A nuclear rotor with two frozen quasiparticles at spin 21: bounds from sums of squares

A rigid core with rotational constants a_k = 5, 3, 2 carries a fixed angular momentum j = (11/2, 0, 11/2). Its energy is Σ a_k (S_k − j_k)², less the constant 211.75. On the 43 states of S = 21, with [S_x, S_y] = iS_z,
H = 5 S_x² + 3 S_y² + 2 S_z² − 55 S_x − 22 S_z.
Bound the lowest eigenvalue E.

Bounds are rounded outwards (lower ones down, upper ones up). Gaps and percentages come from the printed numbers, unless stated otherwise.

A coherent state along the unit vector n has ⟨S_x²⟩ = 430.5 n_x² + 10.5, so ⟨H⟩ = 2152.5 n_x² + 1291.5 n_y² + 861 n_z² − 1155 n_x − 462 n_z + 105. At n = (0.375, 0, √0.859375), E ≤ 286.21. At the unrounded minimum the curvatures of ⟨H⟩/S are 64.730 and 129.45, so harmonic fluctuations would lower its 286.207 by (√129.45 − √64.730)²/4, to 283.431 (uncertified). With m the projection on the unrounded best n, the states m = 20 and 19 lie 97.1 and 191 above m = 21, and |⟨21|H|19⟩| ≈ 23.2. Mixing m ≥ 19 gives E ≤ 283.433, m ≥ 17 gives E ≤ 283.308 and m ≥ 13 gives E ≤ 283.300.

Berezin–Lieb. H is an integral over coherent-state projectors, which resolve the identity, of a function found by S_x → 22 n_x and S_x² → 22·22.5 n_x² − 11. So E is at least that function's minimum on the sphere. The function is 2475 n_x² + 1485 n_y² + 990 n_z² − 1210 n_x − 484 n_z − 110. Adding −732.6 (n² − 1) and completing squares, E ≥ −110 + 732.6 − 605²/1742.4 − 242²/257.4 ≥ 185.00.

Real squares. Adding −1.45 times the Casimir S_x² + S_y² + S_z² = 462 gives H − 669.9 = 3.55 S_x² + 1.55 S_y² + 0.55 S_z² − 55 S_x − 22 S_z. Completing each square, E ≥ 669.9 − 27.5²/3.55 − 11²/0.55 ≥ 236.87. Equality would need the sharp values S_x ≈ 7.75, S_y = 0 and S_z = 20, against ΔS_x ΔS_y ≥ |⟨S_z⟩|/2 = 10.

Complex squares are positive too, and bring in the commutators:
A = 3.5069 S_x + 2.272 iS_y − 27.4335, A†A = 12.29834761 S_x² + 5.161984 S_y² − 192.4130823 S_x − 7.9676768 S_z + 752.59692225,
B = 0.5069 S_z − 0.133 iS_y − 9.864, B†B = 0.017689 S_y² + 0.25694761 S_z² − 0.0674177 S_x − 10.0001232 S_z + 97.298496.
With −1.4931 times the Casimir,
H − 689.8122 = 3.5069 S_x² + 1.5069 S_y² + 0.5069 S_z² − 55 S_x − 22 S_z = A†A/3.5069 + B†B/0.5069 + r S_y² − 27.4335²/3.5069 − 9.864²/0.5069,
where r = 1.5069 − 2.272²/3.5069 − 0.133²/0.5069 ≈ 5.3×10⁻⁵ > 0. So E ≥ 689.8122 − 27.4335²/3.5069 − 9.864²/0.5069 ≥ 283.259.

Diagonalization gives E ≤ 283.29968, which is about 2.91 below the best coherent state's 286.207. Gaps are shares of that 2.91. The ground state's unrounded moments give ⟨A†A/3.5069⟩ ≈ 0.0016, ⟨B†B/0.5069⟩ ≈ 0.038 and ⟨r S_y²⟩ ≈ 0.00079. The harmonic estimate is too high by 4.5%. The best sums of squares of polynomials of degree d in the spin give these bounds, beside the (uncertified) moments of their dual solutions. Each row has its own certificate, which isn't printed, so d = 1 can beat the rounded squares above.
d | operators | E ≥ | gap | ⟨S_x²⟩ | ⟨S_y²⟩ | ⟨S_z²⟩ | ⟨S_x⟩ | ⟨S_z⟩ | time
1 | 4 | 283.26030 | 1.4% | 67.50 | 15.01 | 379.49 | 7.82 | 19.45 | 20 ms
2 | 9 | 283.29966 | 0.00069% | 67.53 | 14.93 | 379.53 | 7.82 | 19.45 | 60 ms
exact | – | 283.29967 | – | 67.53 | 14.93 | 379.53 | 7.82 | 19.45 | –

For other spins, with the linear terms multiplied by S/21, the energy, that scale and each method's gap are below. The row S = 21 uses the figures above, and the others unrounded ones.
S | E ≤ | scale | Berezin–Lieb | real squares | d = 1 | d = 2
5 | 29.92 | 0.687 | 3630% | 1584% | 4.9% | 0.014%
21/2 | 89.98 | 1.45 | 3460% | 1593% | 2.6% | ≤0.01%
21 | 283.30 | 2.91 | 3378% | 1596% | 1.4% | 0.00069%
42 | 979.78 | 5.82 | 3342% | 1600% | 0.69% | ≤0.01%
84 | 3611.99 | 11.6 | 3323% | 1600% | 0.35% | ≤0.01%